H₆⁵⁺ as a triangle with its edges' midpoints: a lower bound from the local energy, built term by term

An electron moves around these fixed nuclei, with positions (x, y, z) in bohr:
  1: charge 1 at (4.16, 0, 0)
  2: charge 1 at (−2.08, 3.6, 0)
  3: charge 1 at (−2.08, −3.6, 0)
  4: charge 1 at (1.04, 1.8, 0)
  5: charge 1 at (−2.08, 0, 0)
  6: charge 1 at (1.04, −1.8, 0)
E is the ground-state energy. In atomic units, without the constant repulsion between the nuclei, H = −∇²/2 + V, where V is the sum over the nuclei of −(charge)/(distance from the nucleus). Write Δ for ∇².
A variational calculation with many Gaussians gives E ≈ −1.9068 (computed). The task is to prove a lower bound without a basis set.

Terms that are alike share a coefficient, and are written as sums:
  Σ is over all the nuclei
  Σ_A is over nuclei 1, 2 and 3
  Σ_B is over nuclei 4, 5 and 6
  Σ_K is over the pairs (1, 4), (1, 6), (2, 4), (2, 5), (3, 5) and (3, 6), 3.6 apart
  Σ_L is over the pairs (4, 5), (4, 6) and (5, 6), 3.6 apart
  Σ_T is over the triples (1, 4, 6), (2, 4, 5) and (3, 5, 6)
  Σ_U is over the triple (4, 5, 6)
Inside a sum, a, b and d are the electron's distances from the first, second and third nucleus. So |∇a| = 1 and Δa = 2/a, and c = ∇a·∇b is the cosine of the angle between the directions to the two nuclei. Also r² = x² + y² + z².

The local energy of φ = exp(−S) is
  W = Hφ/φ = V + ΔS/2 − |∇S|²/2.
For any state ψ, integration by parts gives ⟨ψ|H − W|ψ⟩ = ∫|∇ψ − ψ∇φ/φ|²/2 ≥ 0, so E ≥ inf W (Barta's inequality). Here S must be finite inside the region. It may have cusps, but no kink across a surface, which would add a delta function to W. W is concave in the coefficients of S, so optimizing them is a convex problem with one constraint for each configuration, and only a few constraints are active. Adding a multiple of f to S changes W at the rate Δf/2 − ∇S·∇f. It can raise the best bound by at most its coefficient times the sum of these rates, weighted by the active constraints' Lagrange multipliers. Limits are for ε → 0⁺. Where W diverges, the constraint is that its leading coefficient is not negative, and the rates are those of that coefficient. The rates use the printed coefficients. Multipliers and optimized values are only computed. The multipliers add up to 1, apart from those where W diverges, and negligible ones are left out. “Proved” means that W ≥ the bound was verified for all configurations by interval arithmetic on boxes, with 1/r as a coordinate far away, and with each pole bounded through its coefficient. Proved bounds are rounded down, and the gaps and their percentages come from the bounds and E as printed.

Start with S = α Σ_A(a) + β Σ_B(a), a product of orbitals on all the nuclei. W's poles at the nuclei must not be negative, so α ≥ 1 and β ≥ 1. But far away all the ∇a are parallel, so |∇S|² tends to at least 36, and the best bound is only −18. S needs each cusp only near its own nucleus.

Each new term comes from a scan of simple ones, with additive constants sized from the variational calculation. Every candidate in turn is added, with all the coefficients roughly optimized, and one is picked by how close its bound comes to the computed E, with a penalty for a long formula. The other candidates shown are sampled afterwards, favouring those that gain, but leaving out any that beat it or nearly tie. Pairs of the candidates shown are tried too, though some may be skipped. A pair is kept only if it looks clearly better than those tried that include the term picked and have no tiny coefficient. The search also tries dropping a term that it added earlier. These tries are reported only when they are adopted.

Round 1. About 140 candidates are tried for a term γf, including these:
  f = ln(0.5 Σ_A(exp(−0.8a)) + Σ_B(exp(−0.8a))).
  f = Σ_K((a − b)⁴), Δf = Σ_K(8(a − b)³/a − 8(a − b)³/b + 24(1 − c)(a − b)²).
  f = Σ_K(a/(a + b)), Δf = Σ_K(2/(a(a + b)) − 2(2 + c)/(a + b)² − 2a/(b(a + b)²) + 4a(1 + c)/(a + b)³).
  f = Σ_K(1/(a + b)), Δf = Σ_K(−2/(a(a + b)²) − 2/(b(a + b)²) + 4(1 + c)/(a + b)³).
  f = Σ_K(ab/(2 + a + b)), Δf = Σ_K(2a/(b(2 + a + b)) + 2b/(a(2 + a + b)) + 2c/(2 + a + b) − 2a(2 + c)/(2 + a + b)² − 2b(2 + c)/(2 + a + b)² + 4ab(1 + c)/(2 + a + b)³).
  f = Σ_U(1/(a + b + d)).
With all the coefficients optimized again:
  f | best γ | bound
  ln(0.5 Σ_A(exp(−0.8a)) + Σ_B(exp(−0.8a))) | −1.5 | −1.97
  Σ_K((a − b)⁴) | −0.0035 | −2.83
  Σ_K(a/(a + b)) | no gain (meaning under about 1% of what is left to gain)
  Σ_K(1/(a + b)) | −10 | −2.66
  Σ_K(ab/(2 + a + b)) | 2.0 | −2.23
  Σ_U(1/(a + b + d)) | −44 | −8.03
Keep ln(0.5 Σ_A(exp(−0.8a)) + Σ_B(exp(−0.8a))), so that S = α Σ_A(a) + β Σ_B(a) + γ ln(0.5 Σ_A(exp(−0.8a)) + Σ_B(exp(−0.8a))).
With γ = −1.45, β = 0.05 and α = 0.076, E ≥ −1.969 is proved, which leaves a gap of 0.062 to the computed E.

Round 2. About 130 candidates are tried for a term δf, including these:
  f = ln(0.7 Σ_A(exp(−a)) + Σ_B(exp(−a))).
  f = ln(Σ(exp(−a))), for which, with m for the sum, ∇m = Σ((−exp(−a))∇a), Δm = Σ((1 − 2/a) exp(−a)) and Δf = Δm/m − |∇m|²/m².
  f = Σ_A(ln(5 + a²)), Δf = Σ_A(6/(5 + a²) − 4a²/(5 + a²)²).
  f = ln(Σ(1/(1 + a)⁴)), for which, with m for the sum, ∇m = Σ((−4/(1 + a)⁵)∇a), Δm = Σ(20/(1 + a)⁶ − 8/(a(1 + a)⁵)) and Δf = Δm/m − |∇m|²/m².
With all the coefficients optimized again:
  f | best δ | bound
  ln(0.7 Σ_A(exp(−a)) + Σ_B(exp(−a))) | 0.68 | −1.947
  ln(Σ(exp(−a))) | 0.75 | −1.942
  Σ_A(ln(5 + a²)) | −0.19 | −1.962
  ln(Σ(1/(1 + a)⁴)) | 0.016 | −1.965
Keep ln(Σ(exp(−a))), so that S = α Σ_A(a) + β Σ_B(a) + γ ln(0.5 Σ_A(exp(−0.8a)) + Σ_B(exp(−0.8a))) + δ ln(Σ(exp(−a))).
With δ = 0.75, γ = −2.53, β = −0.02 and α = 0.13, E ≥ −1.944 is proved, which leaves a gap of 0.037.
At the optimum, the active constraints are:
  (1) (0, 0, 0.5), 2.1 from nuclei 4, 5 and 6: multiplier 0.68
  (2) (−2.3, 4.1, 0), 0.55 from nucleus 2: multiplier 0.22
  (3) (−1.5, 2.6, 0.7), 1.4 from nucleus 2: multiplier 0.1

Round 3. About 120 candidates are tried for a term ηf, including these:
  f = 1/(2 + r²), Δf = 8r²/(2 + r²)³ − 6/(2 + r²)².
  f = z²/√(5 + r²), Δf = −7z²/((5 + r²)√(5 + r²)) + 3r²z²/((5 + r²)²√(5 + r²)) + 2/√(5 + r²).
  f = z²/(5 + r²)², Δf = 2/(5 + r²)² − 28z²/(5 + r²)³ + 24r²z²/(5 + r²)⁴.
  f = √(5 + r²), Δf = 3/√(5 + r²) − r²/((5 + r²)√(5 + r²)).
  f = Σ_K(1/(a + b)).
  f = 1/(5 + r²), Δf = 8r²/(5 + r²)³ − 6/(5 + r²)².
With all the coefficients optimized again:
  f | rates at (1), (2), (3) | weighted sum | best η | bound
  1/(2 + r²) | −0.44, 0.026, 0.028 | −0.29 | −0.017 | −1.940
  z²/√(5 + r²) | 0.23, 0.19, 0.077 | 0.21 | 0.0081 | −1.941
  z²/(5 + r²)² | 0.0026, 0.0014, 0.0016 | 0.0022 | no gain
  √(5 + r²) | 0.57, −1.2, −0.13 | 0.11 | 0.40 | −1.929
  Σ_K(1/(a + b)) | −0.017, 0.22, −0.031 | 0.034 | 0.39 | −1.936
  1/(5 + r²) | −0.090, 0.020, 0.014 | −0.055 | −0.11 | −1.939
Keep √(5 + r²), so that S = α Σ_A(a) + β Σ_B(a) + γ ln(0.5 Σ_A(exp(−0.8a)) + Σ_B(exp(−0.8a))) + δ ln(Σ(exp(−a))) + η√(5 + r²).
With η = 0.4, δ = 0.6, γ = −2.49, β = −0.158 and α = 0.09, E ≥ −1.931 is proved, which leaves a gap of 0.024.
At the optimum, the active constraints are:
  (1) (−1.25, 0, 1.26), 1.5 from nucleus 5: multiplier 0.7
  (2) (−1.2, 2, 0), 1.8 from nucleus 2: multiplier 0.2
  (3) (1.2, 2, 0), 0.26 from nucleus 4: multiplier 0.1

Round 4. About 110 candidates are tried for a term ζf, including these:
  f = Σ_K(ln(a + b)), Δf = Σ_K(2/(a(a + b)) + 2/(b(a + b)) − 2(1 + c)/(a + b)²).
  f = ln(Σ(1/(10 + a))), for which, with m for the sum, ∇m = Σ((−1/(10 + a)²)∇a), Δm = Σ(2/(10 + a)³ − 2/(a(10 + a)²)) and Δf = Δm/m − |∇m|²/m².
  f = Σ_L(ln(a + b)), Δf = Σ_L(2/(a(a + b)) + 2/(b(a + b)) − 2(1 + c)/(a + b)²).
  f = Σ_K(ln(5 + ab)), Δf = Σ_K(2a/(b(5 + ab)) + 2b/(a(5 + ab)) + 2c/(5 + ab) − a²/(5 + ab)² − b²/(5 + ab)² − 2abc/(5 + ab)²).
  f = Σ_A(√(5 + a²)), Δf = Σ_A(3/√(5 + a²) − a²/((5 + a²)√(5 + a²))).
  f = z²/(5 + r²), Δf = 2/(5 + r²) − 14z²/(5 + r²)² + 8r²z²/(5 + r²)³.
  f = ln(Σ(1/(1 + a)⁴)).
With all the coefficients optimized again:
  f | rates at (1), (2), (3) | weighted sum | best ζ | bound
  Σ_K(ln(a + b)) | −0.27, 0.34, 0.69 | −0.052 | −0.085 | −1.9249
  ln(Σ(1/(10 + a))) | 0.0080, −0.0094, −0.028 | 0.00092 | 4.5 | −1.9252
  Σ_L(ln(a + b)) | −0.18, −0.070, 0.42 | −0.098 | −0.081 | −1.9225
  Σ_K(ln(5 + ab)) | −0.36, 0.15, 1.9 | −0.032 | −0.021 | −1.9287
  Σ_A(√(5 + a²)) | 0.0023, 0.39, −0.64 | 0.016 | 0.20 | −1.9275
  z²/(5 + r²) | −0.23, 0.096, 0.096 | −0.13 | −0.046 | −1.9249
  ln(Σ(1/(1 + a)⁴)) | 0.71, 0.30, −6.9 | −0.13 | −0.0099 | −1.9284
Keep Σ_L(ln(a + b)), so that S = α Σ_A(a) + β Σ_B(a) + γ ln(0.5 Σ_A(exp(−0.8a)) + Σ_B(exp(−0.8a))) + δ ln(Σ(exp(−a))) + η√(5 + r²) + ζ Σ_L(ln(a + b)).
With ζ = −0.08, η = 0.32, δ = 0.58, γ = −2.43, β = −0.092 and α = 0.091, E ≥ −1.923 is proved, which leaves a gap of 0.016.

So far, S = 0.091 Σ_A(a) − 0.092 Σ_B(a) − 2.43 ln(0.5 Σ_A(exp(−0.8a)) + Σ_B(exp(−0.8a))) + 0.58 ln(Σ(exp(−a))) + 0.32√(5 + r²) − 0.08 Σ_L(ln(a + b))
gives E ≥ −1.923. The gap is 0.85% of the binding energy, −E.

The search went further. Those steps are left out, as each gained little or was not proved, but they did lead to a better bound. The best one proved is E ≥ −1.9198, which leaves a gap of 0.013, and comes from
  S = −0.026 Σ_A(a) − 0.053 Σ_B(a) − 2.293 ln(0.5 Σ_A(exp(−0.8a)) + Σ_B(exp(−0.8a))) + 0.33 ln(Σ(exp(−a))) + 0.38√(5 + r²) − 0.18 Σ_L(ln(a + b)) + 0.1 ln(0.5 Σ_A(exp(−1.2a)) + Σ_B(exp(−1.2a))) + 0.09 Σ_T(ln(a² + b² + d²)).